Lower bounds from smaller clusters, for π⁺ μ⁺ π⁻ μ⁻

Four point charges move in continuous three-dimensional space, with H = Σ pᵢ²/2mᵢ + Σᵢ<ⱼ qᵢqⱼ/rᵢⱼ and ħ = 1. Particles 1 to 4 are π⁺, π⁻, μ⁺, μ⁻, with charges +1, −1, +1, −1 and masses 1.321, 1.321, 1, 1 in muon masses, so that energies are in muonic hartree. Only Coulomb forces act, and nothing decays. E is the bottom of the spectrum, at zero total momentum. Labels such as 12 name groups of particles. Bound E by splitting H.

Bounds are rounded outwards (lower ones down, upper ones up). Gaps, and percentages of them, come from the printed numbers.

If H is split into pieces, E is at least the sum of their ground energies. An attraction −g/r with kinetic energy νk²/2, where the momentum k is conjugate to the separation, has the ground energy −g²/(2ν). An isolated pair has ν = 1/mᵢ + 1/mⱼ:
attracting pairs | g | ν | energy alone
12 | 1 | 1/1.321 + 1/1.321 | −0.3303
14, 23 | 1 | 1/1.321 + 1 | −0.2846
34 | 1 | 2 | −0.25

Drop the repulsions (13, 24) and divide each particle's kinetic energy equally among its attractions. Rounded down, the pairs get ν₁₂ = 0.7570; ν₁₄ = ν₂₃ = 0.8785; ν₃₄ = 1, so E ≥ −½[1/0.7570 + 2 × 1/0.8785 + 1/1] ≥ −2.2989. Better, particle 1 gives 0.58 to 12 and 0.42 to 14; 2 gives 0.58 to 12 and 0.42 to 23; 3 gives 0.56 to 23 and 0.44 to 34; 4 gives 0.56 to 14 and 0.44 to 34. Then ν₁₂ = 0.8781; ν₁₄ = ν₂₃ = 0.8779; ν₃₄ = 0.88, and E ≥ −½[1/0.8781 + 2 × 1/0.8779 + 1/0.88] ≥ −2.2767.

At zero total momentum p₁ can be eliminated, and any combination Σcₙpₙ with cⱼ − cᵢ = 1 (and c₁ = 0) is conjugate to the separation of i and j. A semidefinite program picks
k₁₂ = p₂ + 0.596p₃ + 0.404p₄, ν₁₂ = 1.18
k₁₄ = 0.345p₂ + 0.517p₃ + p₄, ν₁₄ = 1.277
k₂₃ = −0.345p₂ + 0.655p₃ + 0.172p₄, ν₂₃ = 1.277
k₃₄ = −0.146p₂ − 0.573p₃ + 0.427p₄, ν₃₄ = 1.358
To three decimals, Σνk² is 1.513p₂² + 1.754p₃² + 1.755p₄² + 1.512p₂·p₃ + 1.514p₂·p₄ + 1.512p₃·p₄, and twice the kinetic energy is 1.514p₂² + 1.757p₃² + 1.757p₄² + 1.514p₂·p₃ + 1.514p₂·p₄ + 1.514p₃·p₄. Unrounded, the latter minus the former is positive semidefinite. So E ≥ −½[1/1.18 + 2 × 1/1.277 + 1/1.358] ≥ −1.5751.

A triple can also keep part of a repulsion. Each takes a positive part of the kinetic form, which fixes its three ν (rounded here, with their shares of the isolated values; the rest of each is spent in triples that lack that pair). Its energy is at least inf (hφ)/φ for its Hamiltonian h and any φ > 0 (Barta). Here log φ is a polynomial of 255 terms in compactified distances, and Bernstein expansions verify the infimum. With optimized shares:
124 (and likewise 123): potential −0.5/r₁₂ − 0.61/r₁₄ + 0.58/r₂₄, with ν₁₂ = 0.7428 (49%), ν₁₄ = 0.9904 (56%), ν₂₄ = 0.1456 (8.3%). Its pair 14 alone would have −0.1879, and the triple is above −0.19187.
234 (and likewise 134): potential −0.39/r₂₃ − 0.5/r₃₄ + 0.42/r₂₄, with ν₂₃ = 0.7045 (40%), ν₃₄ = 0.9512 (48%), ν₂₄ = 0.0925 (5.3%). Its pair 34 alone would have −0.1314, and the triple is above −0.14073.
So E ≥ −2 × 0.19187 − 2 × 0.14073 ≥ −0.6652.

Alternatively, keep all six forces. At each distance R of its nuclei, a hydrogen molecule's electrons lie above the clamped curve W(R), which includes 1/R and is bounded below separately. Let −ε(s) be the resulting lower bound on the nuclear motion sk²/2 + W, so that ε(0) = 1.1746. Let 2 and 4 play the molecule's electrons, with an inverse mass of at least a = 0.757, and keep only the relative motion of 1 and 3, whose inverse masses, rounded down, add up to ν = 1.757. Scaling gives s = ν/a ≥ 2.3, and E ≥ −ε/a = −1.0118/0.757 ≥ −1.3366. Better, give a share θ of the whole potential to this molecule, with a = 0.757, and the rest to a second, of opposite charges, in which 1 and 3 play the electrons, with inverse mass b = 0.757. What is left lets the nuclei vibrate with s = (1.757 − 2b)/a ≥ 0.32 and (1.757 − 2a)/b ≥ 0.32. So E ≥ −1.0394θ²/a − 1.0394(1 − θ)²/b, whose maximum, near θ = 0.500, is at least −0.6866. The value ε = 1.0118 isn't set by the well, but is all that is proved about W beyond R = 170.

From above, 200 correlated Gaussians give E ≤ −0.5936, in ball arithmetic. Relative to that energy:
pieces | E ≥ | gap | seconds
pairs, equal shares | −2.2989 | 287% | –
pairs, tuned shares | −2.2767 | 284% | –
pairs, mixed momenta | −1.5751 | 165% | 0.05
triples | −0.6652 | 12% | 54
one hydrogen molecule | −1.3366 | 125% | –
two hydrogen molecules | −0.6866 | 16% | –
Thus −0.6652 ≤ E ≤ −0.5936, from the row for triples. Triples close 93% of the gap that pairs leave.

The rest is uncertified. The triples' own trial energies add up to −0.6621, so up to about 4.3% of their gap comes from bounding them, and the rest from the splitting. With the repulsions dropped, the best triples would give about −1.53. In the Gaussian state the repulsion is 0.500 (13, 24), or 51% of the pairs' gap of 0.9815. Each triple's mean in that state exceeds its bound. The last column is the loss, relative to |E|, of the best splitting without that triple and its copies.
triple | mean | excess, over all copies | loss without it
124 (×2) | −0.17325 | 0.03724 | 54%
234 (×2) | −0.12358 | 0.03430 | 44%

The relaxations' optimal ⟨1/r⟩, beside the Gaussian state's:
pairs | coupling | pairs' optimum | triples' optimum | Gaussians
12 | −1 | 0.847 | 0.51 | 0.511
13, 24 | +1 | dropped | 0.24 | 0.250
14, 23 | −1 | 0.783 | 0.44 | 0.386
34 | −1 | 0.736 | 0.42 | 0.405